15 + 2 + 1 unequal charges on the sphere S³ with the Gaussian core exp(−3r²)

18 classical particles lie on the unit sphere in ℝ⁴: 15 of kind A with charge q = 1, 2 of kind B with charge q = 4 and 1 of kind C with charge q = 10. A pair at chord distance r has the energy qq′ times exp(−3r²). Enclose the lowest total energy E₀.

Bounds are rounded outwards (lower ones down, upper ones up). Unless stated otherwise, gaps come from the printed bounds.

With t = x·y = 1 − r²/2, two unit charges have f(t) = exp(6t − 6). The zonal polynomials of S³ are P₁ = t, P₂ = (4t² − 1)/3, P₃ = 2t³ − t, P₄ = (16t⁴ − 12t² + 1)/5, … By the addition theorem, Σ_ij z_i z_j P_k(t_ij) ≥ 0 for any weights z.

First take z = q. Then any h = Σ c_k P_k ≤ f with c₁, c₂, … ≥ 0 gives E₀ ≥ [1089c₀ − 147h(1)]/2, as Σq = 33 and Σq² = 147. That is the Delsarte–Yudin problem for M = 363/49 ≈ 7.408 equal particles. If their low multipoles vanished, a particle's partners would have Σ t^j = M⟨t^j⟩ − 1, with the uniform average ⟨t^j⟩, that is −1, 0.852, −1, … The best h of degree m touches f at the nodes t of their Gauss or Radau rule, with weights w, and proves 73.5 Σ w f. The table uses the unrounded t and w.
m | t (w) | f(t) | lower bound
1 | −0.156 (6.41) | 0.0009719 | 0.45
2 | −1 (0.85), −0.027 (5.56) | 6.144×10⁻⁶, 0.002104 | 0.86

A single h touches f at the same t for all pairs, whatever their charges. Instead give pairs of the kinds a and b their own h_ab = c_ab + Σ G_k[a, b] P_k ≤ f. If the matrices G_k are positive semidefinite, each multipole term T_k = ½ Σ_ij q_i q_j G_k[a_i, a_j] P_k(t_ij) is nonnegative, and E is a constant plus Σ_pairs qq′(f − h_ab) + Σ T_k. A certificate of degree 3, checked in interval arithmetic, is
h_AA = 0.02391 + 0.0824 P₁ + 0.0953 P₂ + 0.0678 P₃
h_AB = 0.01692 + 0.047 P₁ + 0.048 P₂ + 0.0256 P₃
h_AC = 0.01056 + 0.0264 P₁ + 0.0244 P₂ + 0.0097 P₃
h_BB = 0.01047 + 0.0269 P₁ + 0.0242 P₂ + 0.0098 P₃
h_BC = 0.00644 + 0.0151 P₁ + 0.0123 P₂ + 0.0037 P₃
The lone C has no pair of its own, and G_k[C, C] = 0.0085, 0.0063, 0.0014. The G_k pass an exact positivity test, with determinants 1.7×10⁻¹⁰, 1.1×10⁻¹⁰, 1.6×10⁻¹¹. The constant is qq′c_ab for each pair, less ½q² Σ_k G_k[a, a] for each particle:
E₀ ≥ 105 × 0.02391 + 120 × 0.01692 + 150 × 0.01056 + 16 × 0.01047 + 80 × 0.00644 − 7.5 × 0.2455 − 16 × 0.0609 − 50 × 0.0162 = 3.18202.

Semidefinite programs give the best certificates. The middle columns are the dual optimum's nearest shell with at least 0.05 partners, as t (partners), and are uncertified.
degree | A around A | A around B | A around C | B around B | B around C | lower bound | seconds
1 | 0.0003 (14) | −0.079 (15) | −0.165 (15) | −0.158 (1) | −0.245 (2) | 0.64 | 0.1
2 | 0.233 (11.56) | 0.111 (11.81) | −0.014 (12.33) | −0.01 (1) | −0.133 (2) | 1.73 | 0.2
3 | 0.434 (7.52) | 0.229 (9.6) | 0.051 (12.34) | 0.058 (1) | −0.091 (1.24) | 3.195 | 0.2
4 | 0.471 (6.66) | 0.237 (9.44) | 0.129 (9.24) | 0.065 (0.51) | −0.044 (2) | 3.567 | 0.3
5 | 0.469 (6.74) | 0.278 (7.54) | 0.138 (8.75) | 0.105 (1) | −0.008 (2) | 3.670 | 0.3
9 | 0.47 (6.72) | 0.278 (7.54) | 0.138 (8.76) | 0.105 (1) | −0.009 (2) | 3.672 | 0.7
16 | 0.47 (6.72) | 0.278 (7.54) | 0.138 (8.76) | 0.105 (1) | −0.009 (2) | 3.672 | 0.95

The best of 800 numerical descents has its nearest pairs in these ranges (up to four in a row).
pairs | t (partners) | energy of all such pairs
A around A | 0.57 to 0.37 (5.6), 0.28 to 0.22 (0.93), 0.13 (0.4), 0.07 (0.13) | 2.231
A around B | 0.36 to 0.23 (7), −0.36 to −0.49 (4), −0.57 to −0.67 (3), −0.97 (1) | 0.856
A around C | 0.16 to 0.07 (9), −0.39 (1), −0.67 to −0.7 (3), −0.76 to −0.79 (2) | 0.488
B around B | 0.17 (1) | 0.110
B around C | −0.03 (2) | 0.170
So 3.672 ≤ E₀ ≤ 3.855. Relative to the upper bound, the gap is 78% with a single h of degree 2, and with matrices 83% at degree 1, 55% at 2, 17% at 3, 7.5% at 4, 4.8% at 5, 4.7% at 9 and 4.7% at 16.

From unrounded values, the last gap comes from f − h on AA pairs (30%), T₅ (29%), f − h on AB pairs (13%), T₂ (6%) and other terms, each no larger (22% in all). In the degree-16 certificate, the top eigenvectors of G₁, G₂, …, times the charges, weight a C 3.02, 2.16, 0.94, −0.5, −1.87 times as much as an A, against the charge ratio 10.